Consistent marginals for the spin-3/2 Heisenberg J₁–J₂ chain with single-ion anisotropy

Each site n ∈ ℤ has a spin Sₙ of length 3/2 (ħ = 1), and

H = Σₙ [Sₙ·Sₙ₊₁ + 1.5 Sₙ·Sₙ₊₂ − 0.5 (Sᶻₙ)²].

Bound the ground-state energy per site, e, by requiring a cluster's density matrix to look translation invariant.

Gaps and percentages come from the printed, rounded numbers.

On S₁…S₄, sharing each term equally among its copies gives

K = (1/3) (S₁·S₂ + S₂·S₃ + S₃·S₄) + (3/4) (S₁·S₃ + S₂·S₄) − (1/8) [(Sᶻ₁)² + (Sᶻ₂)² + (Sᶻ₃)² + (Sᶻ₄)²],

whose translates add up to H. The lowest sectors of K begin at −6.712 for total Sᶻ = 0 (44 states), −5.952 for ±1 (40) and −4.779 for ±2 (31). So e ≥ −6.712 (bounds are verified and rounded outwards). Averaged over translations, the true state has the same reduced density matrix (marginal) on S₁S₂S₃ and S₂S₃S₄, and minimizing ⟨K⟩ under that condition raises the bound to −6.305. To see what matters, each row below requires one more operator to have the same mean on all its copies in the cluster. Each was picked for its gain and simplicity, from up to 13 tried at that step.

operator | copies' means in the previous optimal density matrix | e ≥ | part of the full gain so far
Sₙ·Sₙ₊₁ | −2.07, 1.83, −2.07 | −6.309 | 99%

The multipliers of these conditions add terms that cancel between translates. Rounded, they give the certificate

K′ = 0.25 S₁·S₂ + 0.5 S₂·S₃ + 0.25 S₃·S₄ + 0.75 S₁·S₃ + 0.75 S₂·S₄ − 0.25 (Sᶻ₂)² − 0.25 (Sᶻ₃)².

The lowest sectors of K′ begin at −6.3093 for total Sᶻ = 0, −5.890 for ±1 and −4.799 for ±2. So e ≥ −6.310. The last row's −6.309 uses the multipliers before rounding, and the full −6.305 uses all the conditions, in separate certificates.

Matrix-product states of bond dimension χ give e ≤ −4.840 (χ = 2), −5.115 (χ = 4), −5.164 (χ = 8), −5.173 (χ = 16) and −5.177 (χ = 32). The best product state found has −4.500, so the correlation energy is about 0.677. The table's three lower bounds impose no condition, equal means for the terms of H, and equal marginals. The gap from the third to −5.177 is given relative to the correlation energy.

cluster | states | no condition | terms of H | marginals | gap | time
S₁S₂S₃ | 64 | −6.443 | −6.311 | −6.309 | 167% | 0.1 s
S₁…S₄ | 256 | −6.712 | −6.309 | −6.305 | 167% | 0.3 s

Hence −6.305 ≤ e ≤ −5.177. The lower bound comes from the marginals on S₁…S₄, by a separate certificate that is not printed. On S₁…S₄, operators outside H close 0.4% of the gap left at −6.309.

uncertified mean | optimum on 4 spins | trial state
Sₙ·Sₙ₊₁ | −0.0001 | −0.161
Sₙ·Sₙ₊₂ | −3.714 | −2.717
(Sᶻₙ)² | 1.467 | 1.882

The optimum has entropy under 0.01 bits on S₁…S₄ but 1.97 on S₁S₂S₃, a drop that no translation-invariant state can have.

With coefficient g on O = (Sᶻₙ)², equal marginals within S₁…S₄ and freshly optimized trial states with χ ≤ 16 give:

g | e ≥ | e ≤ | product state | gap | ⟨O⟩ at the optimum | in the trial state
−0.25 | −5.952 | −4.717 | −3.951 | 161% | 1.360 | 1.745
−0.5 | −6.305 | −5.173 | −4.500 | 168% | 1.467 | 1.894
−0.75 | −6.685 | −5.659 | −5.062 | 172% | 1.567 | 1.982
−1 | −7.088 | −6.162 | −5.625 | 172% | 1.658 | 2.038
−1.5 | −7.956 | −7.200 | −6.750 | 168% | 1.808 | 2.106